Slowest relaxation of a stirred mixture of 3 species

N particles react by
2A ⇌ A + C, k = 1 forward, 1 back
2A ⇌ 2C, k = 3 forward, 3 back
A + B ⇌ 2C, k = 2 forward, 1 back
A + C ⇌ 2B, k = 2 forward, 8 back
A + C ⇌ 2C, k = 2 forward, 2 back
2B ⇌ 2C, k = 8 forward, 2 back
at rates k·nn′/N, or k·n(n − 1)/N for like reactants. Bound the master equation's least nonzero decay rate Δ, over all compositions, as N → ∞.

All bounds are rounded outwards (lower ones down, upper ones up). The percentage width comes from the printed bounds.

Write dp/dt = −Hp/N. Detailed balance holds at A:B:C = 2:1:2, so H is similar to a sum of positive terms hᵢⱼ, one for each pair of particles. Two particles: H = [[8,0,−1,0,−6], [0,2,0,0,−2], [−2,0,5,−16,−4], [0,0,−2,32,−4], [−6,−2,−2,−16,16]] on AA,AB,AC,BB,CC; and H = 0 on any other pair. So a pair term has norm at most 36.104.

Upper bounds. The fractions obey a′ = −7a² − 2ab − 3ac + 8b² + 9c², b′ = −2ab + 4ac − 32b² + 5c², c′ = 7a² + 4ab − ac + 24b² − 14c². Near an equilibrium, linear observables are eigenfunctions up to an error of order 1/√N, so each nonzero eigenvalue x of the linearized dynamics is at least Δ. Its matrix is minus the Jacobian. For example, by composition A:B:C,
2:1:2 has [[36,−12,−30], [−6,68,−28], [−30,−56,58]]/5, x(5x² − 162x + 1188) = 0, so Δ ≤ (81 − 3√69)/5 ≤ 11.2161.

Lower bounds. H² sums products of pair terms that coincide (≥ 0), share one particle (T) or are disjoint (R ≥ 0). If T + tR ≥ κH for n particles and some fixed t, averaging over the n-subsets of N particles gives T + tR(n − 3)/(N − 3) ≥ κH(N − 2)/(n − 2). For large N the left side is at most H², so Δ ≥ κ/(n − 2). For n = 3, κ is the least generalized eigenvalue away from the zero mode. On the class of connected states on which H acts:
AAA,AAB,AAC,ABB,ABC,ACC,BBB,BBC,BCC,CCC: H = [[24,0,−2,0,0,−6,0,0,0,0], [0,12,0,0,−1,−2,0,0,−6,0], [−6,0,18,−16,0,−6,0,0,0,−18], [0,0,−4,36,0,−4,0,0,−2,0], [0,−2,0,0,7,0,−48,0,−4,−6], [−18,−4,−6,−16,0,26,0,−16,0,−12], [0,0,0,0,−2,0,96,0,−4,0], [0,0,0,0,0,−4,0,32,0,−12], [0,−6,0,−4,−2,0,−48,0,16,0], [0,0,−6,0,−2,−4,0,−16,0,48]], T = [[390,0,−46,16,0,−148,0,96,0,108], [0,72,4,0,−6,−40,0,32,−24,30], [−138,8,308,−240,24,−82,0,272,32,−696], [12,0,−60,296,0,−40,0,64,−68,120], [0,−12,24,0,92,20,−3168,64,120,−222], [−444,−80,−82,−160,20,502,0,−208,56,−564], [0,0,0,0,−132,0,6144,0,−256,12], [72,16,68,64,16,−52,0,160,0,−360], [0,−24,16,−136,60,28,−3072,0,132,12], [108,20,−232,160,−74,−188,96,−480,8,1560]], κ = −6.011
That proves nothing.

Lower bounds on Δ as n grows. Knabe's version uses only the n-particle gap ε and the pair term's norm, and the other columns are κ/(n − 2):
n | largest matrix | gap ε of H ≥ | Knabe (ε − 36.104)/(n − 2) | t = 0 | t = 1 | t = 100 | seconds
3 | 10 | 3.626 | none | fails (≈ −6.0) | fails (≈ −6.0) | fails (≈ −6.0) | 0.01
4 | 15 | 7.369 | none | fails (≈ −1.2) | 1.01 | 9.98 | 0.03
5 | 21 | 12.25 | none | 0.666 | 2.47 | 11.04 | 0.03
7 | 36 | 25.77 | none | 1.47 | 4.27 | 11.165 | 0.03
10 | 66 | 55.52 | 2.427 | 1.87 | 6.44 | 11.190 | 0.05
15 | 136 | 130.1 | 7.23 | 2.12 | 9.72 | 11.201 | 0.09
25 | 351 | 265.3 | 9.96 | 2.30 | 10.67 | 11.2085 | 0.6

So 11.2085 ≤ Δ ≤ 11.2161, a width of 0.068% of the upper bound. A worst state (uncertified) at n = 25, t = 100 has mean composition 41:20:39%, against 40:20:40% for the best equilibrium above.